Raising a lower bound one operator at a time: the out-of-plane π electrons of the molecule C=C=NOC

The molecule C₃H₅NO (SMILES C=C=NOC, with its heavy atoms numbered from the left). Bond lengths in Å: C2–N 1.22. We keep 4 electrons in 3 atom-centred combinations of RHF/6-31G orbitals, and freeze the other 34. They are 1 = p(C2), 2 = p(N), 3 = p(O).

Let a_p and b_p remove an up and a down electron from orbital p, and E_pq = a_p†a_q + b_p†b_q. Then H = Σ h_pq E_pq + ½ Σ (pq|rs) (E_pq E_rs − δ_qr E_ps) is defined by these rounded integrals, with h_pq = h_qp and (pq|rs) = (qp|rs) = (rs|pq). Any others are set to zero. That can drop small repulsion integrals. With that and the rounding, this H is only a model of the active space. Energies are in millihartree.
h11 = −1156, h22 = −1594, h33 = −1886, h12 = −188, h13 = 12, h23 = −111
(11|11) = 632, (11|22) = 365, (11|33) = 216, (22|22) = 744, (22|33) = 342, (33|33) = 793
(12|12) = 6, (23|23) = 2
(11|12) = −9, (11|13) = 5, (11|23) = −3, (22|12) = −15, (22|13) = 2, (22|23) = −4, (33|12) = −3, (33|13) = 3, (33|23) = −6

E₀ is the lowest energy of this finite-basis H for N↑ = 2 up and N↓ = 2 down electrons. Write u_p = a_p†a_p and d_p = b_p†b_p for the occupations. ⟨H⟩ is linear in the moments, the expectation values of normal-ordered products, which make up the reduced density matrices (RDMs). As H is real, we can take the state to be real, so that a product and its adjoint have the same moment. We also average every state over exchanging up and down, so that ⟨d1⟩ = ⟨u1⟩ and so on. Minimizing ⟨H⟩ over all values of the moments that meet a chosen set of necessary conditions is a semidefinite program, and gives a lower bound (the variational 2-RDM method, or bootstrap).

The N-representability conditions that we impose are:
- Sum rules: ⟨(N↑ − 2)X⟩ = ⟨(N↓ − 2)X⟩ = 0, where X is 1, a_p†a_q or b_p†b_q.
- Box bounds: a product of occupations has a moment between 0 and 1, and any other moment is within ±0.5.
- ⟨A†A⟩ ≥ 0 for each single operator A that is a product of one or two creators or annihilators.
- The square O†O has ⟨O†O⟩ ≥ 0 for every real combination O of the operators in a chosen basis, so that their moment matrix ⟨A†B⟩ is positive semidefinite. It has a block for each way of changing N↑ and N↓, up to exchanging them: a†a (with b†b and 1), a†b, aa, ba, a†a†, a†b†, a and a†. Complete blocks give the P (pair), Q (hole pair) and G (particle–hole) conditions. With only two holes, Q alone would already be exact.

This H is small enough to diagonalize, so we do that first. To make a trial state, we take the main kets of the exact lowest state, and optimize and round their amplitudes. This trial state, which we don't normalize, gives an upper bound. In its kets, pq creates the singlet pair a_p†b_q† + a_q†b_p†, and pp creates a_p†b_p†.
ψ = 100|12 33⟩ + 83|22 33⟩ + 57|11 33⟩ − 25|13 22⟩ + 16|11 23⟩ + 3|11 22⟩
Its energy is U ≈ −4568.332, and its correlation energy, counted from the determinant of its most occupied natural orbitals, is 28. The orbitals hold 0.90, 1.15 and 1.94 electrons, each rounded separately. By the gap we mean U minus the lower bound, and by a gain or loss a rise or fall of the lower bound. We also solve with complete blocks beforehand, and use that bound and E₀ to judge our progress and decide when to stop.

We start with the operators that act on a single orbital:
Complete blocks: a, a†
Block a†a: 1, u1, u2, u3, d1, d2, d3
Block a†b: a1†b1, a2†b2, a3†b3
Block ba: b1a1, b2a2, b3a3
Block a†b†: a1†b1†, a2†b2†, a3†b3†
The bound is then −4731.1.

At each step we look for single operators or small groups that would rule out the current minimizer, and shortlist them, mainly by cheap estimates that use ψ. We try each candidate by solving again, and keep the one that raises the bound most per operator. Those that we show or work through are picked afterwards: the winner, and a sample that favours large gains and violations. Choices are made before rounding, and ties or very near ties are broken arbitrarily. Gains, losses and computed bounds follow from the rounded gaps, so a very small gain or loss shows as zero. Moments, matrix entries, weights and other diagnostics are each rounded from unrounded values, so they can disagree in the last digits, or show as zero when small. Numbers are computed in floating point unless they are called proved. Proved bounds are rounded outwards, and the windows between them come from the printed numbers, as do percentages. By the minimizer we mean the optimal moments, taken near their analytic centre if they aren't unique.

The dual solution is a certificate: it writes ⟨H⟩ as the bound plus nonnegative terms, such as weighted squares. A term's slack is its value in ψ, so the slacks add up to the gap and show where the bound, or ψ, falls short. In a tight certificate, an operator's square can therefore have a large weight only if the operator nearly annihilates ψ. A certificate's split into squares isn't unique, so squares that we quote in different places can come from different splits. If a square averages to −v at the minimizer, forcing it up to zero should raise the bound by about kv²/2, where k is its stiffness. A new operator often gains more than that, since it allows other squares too. One extra solve gives the stiffness of every square: 1/k = gᵀ(∇²Φ)⁻¹g, where g is the gradient of that average with respect to the independent moments, and Φ = −μ Σ log det is the interior-point solver's barrier, summed over the blocks and scalar inequalities, at the central path's point with μ = gap/200. These estimates can be a poor guide, so we leave them out at steps where box bounds account for much of the gap, and out of a step's table, or its set of worked examples, if that has an estimate far above the gap.

Step 1. The gap is 162.8. We try 35 candidates, and show 8.
Terms with most slack, taking at most one from each block: the square of a1†b1† + 0.96 a2†b2† + 0.12 a3†b3† with weight 66 has 40; the square of a1†b1† with weight 106 has 23; the square of a2†b2† with weight 146 has 15.
(a) The minimizer has ⟨d3a1†a2⟩ = −0.03 (0.44 in ψ; coefficient −12 in ⟨H⟩, counting every term with this moment), ⟨d1a1†a2⟩ = 0.5 (0.19 in ψ; coefficient −36 in ⟨H⟩), ⟨d2a1†a2⟩ = 0.5 (0.27 in ψ; coefficient −60 in ⟨H⟩), ⟨u1⟩ = 0.5, ⟨u2⟩ = 0.53, ⟨u3⟩ = 0.97, ⟨u1u2⟩ = 0.03, ⟨u1u3⟩ = 0.47 and ⟨u2u3⟩ = 0.5. For O = b2†b1 − 0.9 u1 − 0.9 u2 + 0.6 u3,
⟨O†O⟩ = [⟨u1⟩ − ⟨u1u2⟩] + 0.81⟨u1⟩ + 0.81⟨u2⟩ + 0.36⟨u3⟩ − 1.8⟨d1a1†a2⟩ − 1.8⟨d2a1†a2⟩ + 1.2⟨d3a1†a2⟩ + 1.62⟨u1u2⟩ − 1.08⟨u1u3⟩ − 1.08⟨u2u3⟩ = 1.65 (diagonal) − 2.84 (cross terms) = −1.19, against 0.29 in ψ.
Adding b2†b1 would give the enlarged matrix the lowest eigenvalue −0.50, whose eigenvector's square has stiffness 620, which suggests a gain of 78. It gains 23.1.
(b) The minimizer has ⟨u1d1⟩ = 0 (0.12 in ψ) and ⟨u1d2⟩ = 0.5. For O = b1a1 − 0.6 b2a1,
⟨O†O⟩ = ⟨u1d1⟩ + 0.36⟨u1d2⟩ − 1.2⟨d1a1†a2⟩ = 0.00 + 0.18 − 0.60 = −0.42, against 0.012 in ψ.
Adding b2a1 would give eigenvalue −0.48 and stiffness 1200, so we expect 138. It gains 76.4.
Gains from other candidates: a3†a2 → 5.1; b3†b2 → 5.1; a1†b2 → 21.4; a3†b1 → 6.4; b1a2 → 76.4; a3†b2† → 5.1.
We keep b2a1, which takes a pair from p(C2) and p(N). The operator b2a1 − 0.9 b2a2 takes an electron from the antibonding combination of p(C2) and p(N), φ1 − 0.9φ2 (where φ_p is orbital p), which holds only 0.06 up electrons. So its square averages to only 0.057 in ψ, against 0.34 for b2a1 alone. The new certificate has b2a1 in the square of b2a2 + 0.93 b1a1 − 0.84 b2a1, with weight 211.

Step 2. The gap is 86.4. We try 35 candidates, and show 14.
Terms with most slack: the square of b2a2 + 0.93 b1a1 − 0.84 b2a1 with weight 211 has 25; 306(0.5 − ⟨d3a1†a2⟩) has 19; the square of a3† + 0.51 a2† + … with weight 483 has 12.
(a) The minimizer has ⟨a1†b2†b1a2⟩ = −0.41 (0.31 in ψ; coefficient 12 in ⟨H⟩), ⟨u1⟩ = 0.49, ⟨u2⟩ = 0.61, ⟨u1d1⟩ = 0.02, ⟨u1d2⟩ = 0.46, ⟨u2d2⟩ = 0.25, ⟨a1†a2⟩ = 0.45, ⟨d1a1†a2⟩ = 0.06 and ⟨d2a1†a2⟩ = 0.33. For O = a1†b2 − 0.8 a1†b1 + 0.8 a2†b2,
⟨O†O⟩ = [⟨u2⟩ − ⟨u1d2⟩] + 0.64[⟨u1⟩ − ⟨u1d1⟩] + 0.64[⟨u2⟩ − ⟨u2d2⟩] − 1.6[⟨a1†a2⟩ − ⟨d1a1†a2⟩] − 1.6⟨d2a1†a2⟩ + 1.28⟨a1†b2†b1a2⟩ = 0.15 + 0.30 + 0.23 − 0.62 − 0.53 − 0.52 = −0.99, against 0.20 in ψ.
Adding a1†b2 gains 33.4.
(b) For O = a1†b1† + 0.7 a1†b2†,
⟨O†O⟩ = [1 − 2⟨u1⟩ + ⟨u1d1⟩] + 0.49[1 − ⟨u1⟩ − ⟨u2⟩ + ⟨u1d2⟩] + 1.4[⟨d1a1†a2⟩ − ⟨a1†a2⟩] = 0.04 + 0.18 − 0.55 = −0.33, against 0.005 in ψ.
Adding a1†b2† gains 61.1.
(c) The minimizer has ⟨d2a1†a3⟩ = 0.5 (−0.07 in ψ; coefficient 8 in ⟨H⟩), ⟨d3a1†a3⟩ = −0.45 (−0.12 in ψ; coefficient 12 in ⟨H⟩), ⟨u3⟩ = 0.90, ⟨u1u3⟩ = 0.39 and ⟨u2u3⟩ = 0.51. For O = b3†b1 − 0.7 u2 + 0.6 u3,
⟨O†O⟩ = [⟨u1⟩ − ⟨u1u3⟩] + 0.49⟨u2⟩ + 0.36⟨u3⟩ − 1.4⟨d2a1†a3⟩ + 1.2⟨d3a1†a3⟩ − 0.84⟨u2u3⟩ = 0.10 + 0.30 + 0.32 − 0.70 − 0.54 − 0.43 = −0.95, against 0.16 in ψ.
Adding b3†b1 gains 4.7. The new minimizer satisfies this square mainly by moving ⟨d2a1†a3⟩ from 0.5 to −0.06.
Gains from other candidates: a2†a1 → 40.9; a3†a1 → 4.7; b2†b1 → 40.9; b3†b2 → 4.5; a1†b2 and a3†b2 → 39.6; a2†b1 → 10.6; a3†b1 → 6.9; b3a1 and b1a3 → 7.8; b1a2 → 13.9; a1†b2† and a1†b3† → 68.0; a2†b1† and a2†b3† → 68.5.
We keep a1†b2†, which puts a pair into p(C2) and p(N). The operator a1†b2† + 0.9 a1†b1† puts an electron into the bonding combination of p(N) and p(C2), φ2 + 0.9φ1, which already holds 0.97 down electrons. So its square averages to only 0.020 in ψ, against 0.31 for a1†b2† alone. The new certificate has a1†b2† in the square of a1†b2† + 0.9 a1†b1† + 0.47 a2†b2† + …, with weight 295.

Step 3. The gap is 25.30. We try 30 candidates, and show 11.
Slack in each block or other part of the certificate, leaving out any that rounds to zero: box bounds 11.1, a†b 8.1, ba 5.0, a†b† 0.1, a† 1.0.
Terms with most slack: the square of a2†b2 − 0.93 a1†b1 − 0.15 a3†b3 with weight 6.6 has 8; the square of b2a1 − 0.95 b1a1 − 0.56 b2a2 + … with weight 291 has 5; 8.0(0.5 + ⟨d1a1†a3⟩) has 3.6.
(a) The minimizer has ⟨a1†b2†b1a2⟩ = −0.33 (0.31 in ψ; coefficient 12 in ⟨H⟩), ⟨u1⟩ = 0.46, ⟨u2⟩ = 0.58, ⟨u1d1⟩ = 0.13, ⟨u1d2⟩ = 0.35, ⟨u2d2⟩ = 0.25, ⟨a1†a2⟩ = 0.45, ⟨d1a1†a2⟩ = 0.20 and ⟨d2a1†a2⟩ = 0.28. For O = a2†b1 + 0.9 a1†b1 − 0.9 a2†b2,
⟨O†O⟩ = [⟨u1⟩ − ⟨u1d2⟩] + 0.81[⟨u1⟩ − ⟨u1d1⟩] + 0.81[⟨u2⟩ − ⟨u2d2⟩] − 1.8⟨d1a1†a2⟩ − 1.8[⟨a1†a2⟩ − ⟨d2a1†a2⟩] + 1.62⟨a1†b2†b1a2⟩ = 0.11 + 0.27 + 0.27 − 0.36 − 0.31 − 0.53 = −0.55, against 0.48 in ψ.
Adding a2†b1 gains 11.23.
(b) The minimizer has ⟨d2a1†a3⟩ = 0.5 (−0.07 in ψ; coefficient 8 in ⟨H⟩), ⟨u3⟩ = 0.96, ⟨u2d3⟩ = 0.55 and ⟨a1†a3⟩ = −0.14. For O = a3†b2† − 0.8 a1†b2†,
⟨O†O⟩ = [1 − ⟨u2⟩ − ⟨u3⟩ + ⟨u2d3⟩] + 0.64[1 − ⟨u1⟩ − ⟨u2⟩ + ⟨u1d2⟩] − 1.6[⟨d2a1†a3⟩ − ⟨a1†a3⟩] = 0.01 + 0.20 − 1.02 = −0.81, against 0.13 in ψ.
Adding a3†b2† would constrain ⟨d3a2†a3⟩ and ⟨d2a1†a3⟩, whose box-bound terms have slack 3.1 + 2.3 = 5.4. It gains 7.41.
Gains from other candidates: b2†b3 → 5.06; b3†b2 → 5.12; a1†b3 → 0.58; a2†b1 and a3†b1 → 19.02; a3†b1 → 5.63; b1a2 → 10.54; a1†b3† → 6.88; a2†b1† → 7.61; a2†b3† → 4.82.
We keep a2†b1, which moves an electron from p(C2) to p(N) and flips its spin. The operator a2†b1 + 0.9 a1†b1 puts an electron into the bonding combination of p(N) and p(C2), φ2 + 0.9φ1, which already holds 0.97 up electrons. So its square averages to only 0.035 in ψ, against 0.11 for a2†b1 alone. The new certificate has a2†b1 in the square of a2†b1 + 0.56 a1†b1 + …, with weight 613.

Step 4. The gap is 14.07. We try 28 candidates, and show 11.
Terms with most slack: 8.0(0.5 + ⟨d1a1†a3⟩) has 3.6; 8.0(0.5 − ⟨d3a2†a3⟩) has 3.1; 4.0(0.5 − ⟨d2a1†a3⟩) has 2.3.
(a) The minimizer has ⟨d1a1†a3⟩ = −0.5 (−0.05 in ψ; coefficient 20 in ⟨H⟩), ⟨u1⟩ = 0.46 and ⟨u1u3⟩ = 0.42. For O = b3†b1 + 0.7 u1,
⟨O†O⟩ = [⟨u1⟩ − ⟨u1u3⟩] + 0.49⟨u1⟩ + 1.4⟨d1a1†a3⟩ = 0.04 + 0.23 − 0.70 = −0.43, against 0.18 in ψ.
Adding b3†b1 would constrain ⟨d1a1†a3⟩ and ⟨d2a1†a3⟩, whose box-bound terms have slack 3.6 + 2.3 = 5.9. It gains 5.30.
(b) The minimizer has ⟨d1a2†a3⟩ = −0.5 (0.03 in ψ; coefficient −12 in ⟨H⟩), ⟨u2⟩ = 0.58, ⟨u3⟩ = 0.97, ⟨u1d2⟩ = 0.35, ⟨u1d3⟩ = 0.43 and ⟨a2†a3⟩ = 0.12. For O = a1†b3† + 0.8 a1†b2†,
⟨O†O⟩ = [1 − ⟨u1⟩ − ⟨u3⟩ + ⟨u1d3⟩] + 0.64[1 − ⟨u1⟩ − ⟨u2⟩ + ⟨u1d2⟩] + 1.6[⟨d1a2†a3⟩ − ⟨a2†a3⟩] = 0.00 + 0.20 − 0.99 = −0.79, against 0.095 in ψ.
Adding a1†b3† would constrain ⟨d1a1†a3⟩ and ⟨d1a2†a3⟩, whose box-bound terms have slack 3.6 + 2.1 = 5.7. It gains 7.08.
(c) The minimizer has ⟨u1d1⟩ = 0.13. For O = b1a1 + 0.7 b1a3,
⟨O†O⟩ = ⟨u1d1⟩ + 0.49⟨u1d3⟩ + 1.4⟨d1a1†a3⟩ = 0.13 + 0.21 − 0.70 = −0.36, against 0.26 in ψ.
Adding b1a3 would constrain ⟨d1a1†a3⟩, whose box-bound term has slack 3.6. It gains 3.17.
Gains from other candidates: a1†a3 → 4.23; a1†a3, a2†a3 and a3†a1 → 10.63; a3†a1 → 5.30; b3†b2 → 5.20; a2†b3 → 5.36; a3†b1 → 7.79; b3a1 → 3.99; a3†b2† → 7.41.
We keep a3†b1, which moves an electron from p(C2) to p(O) and flips its spin. To see why a3†b1 and a1†b1 go together, note that a3†b1|11 23⟩ = a1†b1|12 33⟩. These kets have amplitudes 16 and 100 in ψ, so they cancel in a3†b1 − 0.16 a1†b1. Its square averages to 0.000031 in ψ, against 0.0083 for a3†b1 alone. The new certificate has a3†b1 in the square of a3†b1 − 0.35 a1†b1 − 0.12 a2†b1 − 0.12 a3†b3, with weight 17, and its cross terms with a3†b1 supply 12 of the coefficient 20 of ⟨d1a1†a3⟩ in ⟨H⟩.

Step 5. The gap is 6.28. We try 25 candidates, and show 10.
Terms with most slack: 8.0(0.5 − ⟨d3a2†a3⟩) has 3.1; the square of b2a1 − 0.89 b2a2 − 0.51 b1a1 with weight 74 has 2.1.
(a) The minimizer has ⟨d3a2†a3⟩ = 0.5 (0.11 in ψ; coefficient −24 in ⟨H⟩), ⟨u2⟩ = 0.58, ⟨u3⟩ = 0.97, ⟨u2d3⟩ = 0.56, ⟨u3d3⟩ = 0.93 and ⟨a2†a3⟩ = 0.12. For O = a3†b2 + a3†b3,
⟨O†O⟩ = [⟨u2⟩ − ⟨u2d3⟩] + [⟨u3⟩ − ⟨u3d3⟩] + 2[⟨a2†a3⟩ − ⟨d3a2†a3⟩] = 0.02 + 0.04 − 0.76 = −0.70, against 0.050 in ψ.
Adding a3†b2 would constrain ⟨d3a2†a3⟩, whose box-bound term has slack 3.1. It gains 5.23.
(b) The minimizer has ⟨d2a2†a3⟩ = −0.31 (0.08 in ψ; coefficient −16 in ⟨H⟩) and ⟨u2d2⟩ = 0.24. For O = a3†b2† + 0.9 a2†b2†,
⟨O†O⟩ = [1 − ⟨u2⟩ − ⟨u3⟩ + ⟨u2d3⟩] + 0.81[1 − 2⟨u2⟩ + ⟨u2d2⟩] + 1.8[⟨d2a2†a3⟩ − ⟨a2†a3⟩] = 0.01 + 0.06 − 0.77 = −0.70, against 0.039 in ψ.
Adding a3†b2† would constrain ⟨d3a2†a3⟩, whose box-bound term has slack 3.1. It gains 3.16.
Gains from other candidates: a3†a2 → 3.24; b3†b2 → 3.24; a1†b3 → 0.25; a2†b3 → 3.44; b3a1, b3a2 and b2a3 → 3.13; b1a2 → 2.05; a2†b3† → 3.16; a3†b1† → 0.06.
We keep a3†b2, which moves an electron from p(N) to p(O) and flips its spin. The operator a3†b2 − 1.1 a3†b1 takes an electron from the antibonding combination of p(N) and p(C2), φ2 − 1.1φ1, which holds only 0.06 down electrons. So its square averages to only 0.0023 in ψ, against 0.020 for a3†b2 alone. The new certificate has a3†b2 in the square of a3†b1 − 0.75 a3†b2 + …, with weight 476, and its cross terms with a3†b2 supply −710 of the coefficient −752 of ⟨a1†a2⟩ in ⟨H⟩.

Step 6. The gap is 1.053. We try 24 candidates, and show 10.
Slack by part: a†b 0.90, a†b† 0.05, a† 0.10.
Terms with most slack: the square of a3†b1 − 0.78 a3†b2 − 0.26 a2†b1 − 0.15 a3†b3 + … with weight 186 has 0.89.
(a) The minimizer has ⟨a2†b3†b2a3⟩ = −0.098 (0.01 in ψ; coefficient 4 in ⟨H⟩), ⟨u2⟩ = 0.58, ⟨u3⟩ = 0.970, ⟨u2d2⟩ = 0.25, ⟨u2d3⟩ = 0.56, ⟨u3d3⟩ = 0.941, ⟨a2†a3⟩ = 0.11, ⟨d2a2†a3⟩ = 0.06 and ⟨d3a2†a3⟩ = 0.131. For O = a3†b3 − 0.3 a2†b2 + 0.3 a2†b3,
⟨O†O⟩ = [⟨u3⟩ − ⟨u3d3⟩] + 0.09[⟨u2⟩ − ⟨u2d2⟩] + 0.09[⟨u3⟩ − ⟨u2d3⟩] + 0.6⟨a2†b3†b2a3⟩ − 0.6⟨d3a2†a3⟩ − 0.18[⟨a2†a3⟩ − ⟨d2a2†a3⟩] = 0.029 + 0.030 + 0.037 − 0.059 − 0.079 − 0.009 = −0.051, against 0.029 in ψ.
Adding a2†b3 gains 0.814.
(b) The minimizer has ⟨d3a1†a3⟩ = −0.107 (−0.115 in ψ; coefficient 12 in ⟨H⟩) and ⟨a1†a3⟩ = −0.122 (−0.118 in ψ; coefficient 48 in ⟨H⟩). For A = a3†b1†, B = a3†b3† and C = a1†b2†,
⟨A†A⟩ = 1 − ⟨u1⟩ − ⟨u3⟩ + ⟨u1d3⟩ = 0.019
⟨A†B⟩ = −⟨a1†a3⟩ + ⟨d3a1†a3⟩ = 0.015, ⟨B†B⟩ = 1 − 2⟨u3⟩ + ⟨u3d3⟩ = 0.000
⟨A†C⟩ = ⟨a1†b2†b1a3⟩ = −0.08, ⟨B†C⟩ = ⟨a1†b2†b3a3⟩ = 0.01, ⟨C†C⟩ = 1 − ⟨u1⟩ − ⟨u2⟩ + ⟨u1d2⟩ = 0.31
So O = A − B + 0.2C has ⟨O†O⟩ = −0.035, against 0.0001 in ψ.
Adding a3†b1† gains 0.462.
Gains from other candidates: a3†a2 and b3†b2 → 0.595; a1†b2 → 0.537; b1a2 → 0.083; b1a2 and b3a2 → 0.083; b2a3 → 0.000; a1†b3† → 0.671; a2†b3† and a3†b1† → 0.966; a2†b3† and a3†b2† → 0.756.
We keep a2†b3, which moves an electron from p(O) to p(N) and flips its spin. Note that a3†b3|13 22⟩ = a2†b3|12 33⟩. These kets have amplitudes −25 and 100 in ψ, so they cancel in a3†b3 + 0.25 a2†b3. Its square averages to 0.00010 in ψ, against 0.028 for a3†b3 alone. The new certificate has a2†b3 in the square of a3†b3 + 0.67 a2†b1 + 0.36 a2†b3 − 0.36 a2†b2 + …, with weight 204.

With 6 operators added, the bound is −4568.571 and the gap is 0.239. We stop here, because little is left to gain in this way.

To judge what completing one block would gain, we can add up kv²/2 over the negative eigenvectors that it would have at the last minimizer:
block | lowest eigenvalue | Σ kv²/2 | gain
a†a | −0.036 | <0.001 | 0.216
a†b | −0.036 | <0.001 | 0.216
aa | 0 | 0 | 0.000
ba | −0.027 | <0.001 | 0.103
a†a† | 0 | 0 | 0.000
a†b† | −0.051 | 0.007 | 0.216
Completing every block, which gives all of P, Q and G, would leave a gap of 0.023. Adding the T1 and T2 conditions as well, ⟨O†O + OO†⟩ ≥ 0 for every cubic O, would leave 0.023.

For a proof in whole numbers, we take the conditions that we chose, and leave out operators or split blocks wherever that loses little. We then search for whole numbers near their sum-of-squares certificate for 20⟨H⟩, by lattice reduction and simulated annealing. Each Gram matrix Z below is given by its lower triangle. It is positive semidefinite, since in Gaussian elimination every pivot is positive, and so Σ Z_AB ⟨A†B⟩ ≥ 0.

a3†b1: 13142
a3†b2: −8221 10121
a3†b3: 434 −405 5196
a2†b1: 840 0 0 3755
a2†b2: 0 1116 −40 −1475 999
a2†b3: 0 −40 1365 474 −236 427
a1†b1: 354 −47 0 527 −120 47 134
Pivots: 13142, 4978, 5178, 3646, 53, 0.10, 0.11

a2†b2†: 10805
a1†b2†: 6266 10653
a1†b1†: 120 8508 10146
Pivots: 10805, 7019, 0.16

a3†: 12687
a2†: 2479 485
a1†: −760 −148 46
Pivots: 12687, 0.61, 0.06

Single squares, with |O|² = O†O: 1902|a3†b3†|²
Sum rules: (N↑ − 2)(−22324 + 4700 u1 − 240 a1†a2 + 160 a1†a3 + 9660 u2 − 240 a2†a3 + 3940 u3 + 2628 d1 − 16682 b1†b2 + 1108 b1†b3 + 5074 d2 + 1440 b2†b3 + 19154 d3)
Subtract the averages of all these from 20⟨H⟩. For example, these coefficients of 20⟨H⟩ split as follows:
⟨a1†a2⟩: −15040 = −19392 (a†b) − 29548 (a†b†) + 296 (a†) + 33604 (sum rules)
⟨a1†a3⟩: 960 = 1816 (a†b) + 1520 (a†) − 2376 (sum rules)
⟨a2†a3⟩: −8880 = −1282 (a†b) − 4958 (a†) − 2640 (sum rules)
⟨d1a1†a2⟩: −720 = −1054 (a†b) + 17016 (a†b†) − 16682 (sum rules)
⟨u3a1†a2⟩: −240 = −240 (sum rules)
⟨a1†b2†b1a2⟩: 240 = 240 (a†b)
⟨a1†b1†b2a2⟩: 240 = 240 (a†b†)
⟨d2a1†a2⟩: −1200 = 2950 (a†b) + 12532 (a†b†) − 16682 (sum rules)
⟨d3a1†a2⟩: −240 = 16442 (a†b) − 16682 (sum rules)
⟨d3a2†a3⟩: −480 = −1920 (a†b) + 1440 (sum rules)
Every moment cancels, and the remainder is −91372.
So E₀ ≥ −91372/20. The computed bound was −4568.571, so this shorter proof gives up 0.029.

With the trial state, we have proved −4568.600 ≤ E₀ ≤ −4568.331, a window of 0.269, or 1.0% of ψ's correlation energy. Our earlier diagonalization gave E₀ ≈ −4568.354, so the lower bound is off by 0.246 and the upper by 0.023.